Building the Kantorovich potential of three electrons on 8 sites of a body-centred cubic lattice

A finite lattice model has three electrons, at most one per site. With coordinates in units of 1/√3, the sites are A (2,3,0), B (1,0,1), C (1,2,1), D (3,4,1), E (0,1,2), F (2,1,2), G (0,3,2), H (2,3,2). The Coulomb pair energy 100/r is rounded to w = 100, 87, 61, 52, 50, 40, 39 at squared distances r² = 1, 4/3, 8/3, 11/3, 4, 19/3, 20/3. The mean occupations are ρ = A 0.2, B 0.3, C 0.9, D 0.1, E 0.7, F 0.3, G 0.3, H 0.2. A plan is a mixture of configurations (lists of occupied sites) with these means, and V is the least mean repulsion of any plan. No quantum state with these occupations has less.

The pair energies are
   B   C   D   E   F   G   H
A 52 100 100  50  61  61  87
B     87  39 100 100  52  52
C         61 100 100 100 100
D             40  52  52 100
E                 87  87  61
F                     61  87
G                         87

Given any potential u on the sites, call a configuration's repulsion minus its sum of u its net energy. If c is the lowest of the 56 net energies, averaging gives V ≥ c + Σ u_i ρ_i. Start from the Hartree potential Σ_{j≠i} w_ij ρ_j, rounded: u = A 205, B 219, C 202, D 166, E 198, F 234, G 220, H 228. The lowest is ABG, with c = 165 − 205 − 219 − 220 = −479, so V ≥ −479 + 625.5 = 146.5.

If every lowest configuration has at most k electrons in a set S, but ρ(S) > k, raising u on S by δ gains δ(ρ(S) − k), until a fuller configuration ties. Each step scans many sets for an S with a large gain. It lists the configurations that are lowest, then one that ties with them soonest and its present net energy.
1. S = CE has ρ = 1.6 but gets none from ABG. AEF has 1 there, at 198 − 205 − 198 − 234 = −439, so δ = 40. Now u = (205, 219, 242, 166, 238, 234, 220, 228), c = −479, V ≥ 210.5.
2. S = C has ρ = 0.9 but gets none from ABG, AEF. BCH has 1 there, at 239 − 219 − 242 − 228 = −450, so δ = 29. Now u = (205, 219, 271, 166, 238, 234, 220, 228), c = −479, V ≥ 236.6.
3. S = BCEF has ρ = 2.2 but gets at most 2 from ABG, AEF, BCH. CEF has 3 there, at 287 − 271 − 238 − 234 = −456, so δ = 23. Now u = (205, 242, 294, 166, 261, 257, 220, 228), c = −525, V ≥ 241.2.
4. S = ACG has ρ = 1.4 but gets 1 from AEF, BCH, CEF. BCG has 2 there, at 239 − 242 − 294 − 220 = −517, so δ = 8. Now u = (213, 242, 302, 166, 261, 257, 228, 228), c = −533, V ≥ 244.4.
5. S = ACDEGH has ρ = 2.4 but gets 2 from AEF, BCG, BCH, CEF. CEH has 3 there, at 261 − 302 − 261 − 228 = −530, so δ = 3. Now u = (216, 242, 305, 169, 264, 257, 231, 231), c = −539, V ≥ 245.6.
6. S = AC has ρ = 1.1 but gets 1 from AEF, BCG, BCH, CEF, CEH. ACE has 2 there, at 250 − 216 − 305 − 264 = −535, so δ = 4. Now u = (220, 242, 309, 169, 264, 257, 231, 231), c = −543, V ≥ 246.
7. S = D has ρ = 0.1 but gets none from ACE, AEF, BCG, BCH, CEF, CEH. CDE has 1 there, at 201 − 309 − 169 − 264 = −541, so δ = 2. Now u = (220, 242, 309, 171, 264, 257, 231, 231), c = −543, V ≥ 246.2.

The lowest configurations can now be mixed into ρ, and such a plan attains the bound:
probability | configuration | repulsion | sum of u
0.3 | BCG | 87 + 52 + 100 = 239 | 782
0.2 | CEF | 100 + 100 + 87 = 287 | 830
0.2 | CEH | 100 + 100 + 61 = 261 | 804
0.1 | ACE | 100 + 50 + 100 = 250 | 793
0.1 | AEF | 50 + 61 + 87 = 198 | 741
0.1 | CDE | 61 + 100 + 40 = 201 | 744
Hence V = 0.3·239 + 0.2·287 + 0.2·261 + 0.1·250 + 0.1·198 + 0.1·201 = 246.2, which is 66.6 below the mean field, Σ_{i<j} w_ij ρ_i ρ_j = 312.8. Relative to that 66.6, the gap was 150% initially, 14% after step 2, 2.7% after step 4 and 0.30% after step 6.

A state with this density exceeds V by its mean net energy above c. The next configurations are CFG (7 above), BCD (8 above), ABC (11 above), ABG (15 above), BCE (15 above) and ACF (18 above), which ties with one other. So any state with this density, quantum or classical, whose repulsion is at most 246.9 has at least 90% of its probability on the seven lowest ones.